Replacing the long-range repulsion in the heptatrienyl radical by a short-range lower bound

The molecule is C₇H₉, with the SMILES [CH2]C=CC=CC=C. Its seven carbons, numbered in that order, have one π orbital each, and the six bonds are 1–2–…–7. The Hamiltonian is H = −t Σ hᵢⱼ + U Σ nᵢ↑nᵢ↓ + Σ Vᵢⱼ(nᵢ − 1)(nⱼ − 1), where hᵢⱼ = Σσ (c†ᵢσ cⱼσ + h.c.) hops along a bond. Here t = 2.4 eV and U = 11.13 eV. The geometry is idealized as flat, with bonds of 1.4 Å and 120° angles; 1–2–3–4, 2–3–4–5, 3–4–5–6 and 4–5–6–7 are trans. The last sum has each pair of atoms once. At r Å apart, Vᵢⱼ is the Mataga–Nishimoto form U/(1 + Ur/14.4) rounded to 0.01 eV, which at the shortest distances gives 5.35 eV at 1.40 Å, 3.87 eV at 2.425 Å and 2.88 eV at 3.70 Å.

E₀ is the lowest energy of this finite Pariser–Parr–Pople model with seven π electrons. How much of the repulsion can a short-range model keep, while staying below it as an operator?

Bounds are rounded outwards (lower ones down, upper ones up), and the uniform repulsion W is rounded down. Errors come from the printed numbers.

Up to one-body terms the repulsion is ½Σᵢⱼ Vᵢⱼnᵢnⱼ, with Vᵢᵢ = U. Its rows for inequivalent atoms are:
atom 1: 11.13, 5.35, 3.87, 2.88, 2.34, 1.95, 1.68
atom 2: 5.35, 11.13, 5.35, 3.87, 2.88, 2.34, 1.95
atom 3: 3.87, 5.35, 11.13, 5.35, 3.87, 2.88, 2.34
atom 4: 2.88, 3.87, 5.35, 11.13, 5.35, 3.87, 2.88

Put xᵢ = nᵢ − 1, so that Σxᵢ = 0; all eigenvalues below are on such neutral vectors. If V − W is positive semidefinite on them, dropping ½x·(V − W)x can only lower the energy. This is Onsager's argument, and it leaves the repulsion W and a one-body potential. The simpler model's ground state, tried in the full H, also gives an upper bound. A uniform on-site W can be as large as V's least eigenvalue, 4.990 eV, whose charge pattern is (0.11, −0.31, 0.48, −0.56, 0.48, −0.31, 0.11). With W = 4.98 eV, the dropped term's mean in H's numerical ground state is spread over V's eigenvectors as follows.

eigenvalue v | ⟨x²⟩ along it | ½(v − 4.98)⟨x²⟩
4.990 | 0.5060 | 0.003
5.117 | 0.4608 | 0.032
5.609 | 0.4204 | 0.132
6.631 | 0.2909 | 0.240
9.090 | 0.1435 | 0.295
13.752 | 0.0509 | 0.223

A small semidefinite program then chooses, for each of three ranges, a W that is positive semidefinite on neutral vectors and makes that mean nearly least, and V − W ⪰ 0 is checked exactly after rounding. The table has one entry of each symmetry class where some W isn't 0.

atom or pair | V | W on-site | W up to one bond | W up to two bonds
1 | 11.13 | 6.67 | 8.01 | 9.44
2 | 11.13 | 4.31 | 6.19 | 8.75
3 | 11.13 | 5.30 | 5.61 | 7.57
4 | 11.13 | 4.80 | 6.29 | 6.57
1–2 | 5.35 | 0 | 1.48 | 3.39
2–3 | 5.35 | 0 | 0.41 | 2.47
3–4 | 5.35 | 0 | 0.67 | 1.30
1–3 | 3.87 | 0 | 0 | 1.53
2–4 | 3.87 | 0 | 0 | 0.47
3–5 | 3.87 | 0 | 0 | 0.32

Each interacting model's energy is certified by Cholesky factorization in every spin sector, in about 0.5 s. The best determinant found gives −10.033 eV, which is 1.362 eV above the last row's upper bound. Errors are measured from that bound, as shares of this correlation energy.

W | largest eigenvalue of V − W | dropped term's mean in H's state | Σ⟨nᵢ↑nᵢ↓⟩ in the simpler model | E₀ ≥ | E₀ ≤ | lower bound's error
none (Hartree) | 13.75 | 5.587 | 1.69 | −19.332 | −8.850 | 583%
uniform on-site | 8.77 | 0.925 | 1.08 | −12.446 | −11.232 | 77%
on-site | 8.43 | 0.699 | 1.04 | −12.190 | −11.273 | 58%
up to one bond | 5.67 | 0.358 | 0.99 | −11.781 | −11.363 | 28%
up to two bonds | 0.65 | 0.065 | 0.94 | −11.462 | −11.394 | 4.9%
all of V | 0.00 | 0.000 | 0.94 | −11.396 | −11.395 | –

Cutting V off in the fluctuations x, while keeping the one-body potential, isn't safe. Taking U alone or U and the bonds' Vᵢⱼ as W leaves least eigenvalues of −6.14 and −6.74 eV in V − W, and gives energies of about −7.727 and −11.344 eV, both above E₀.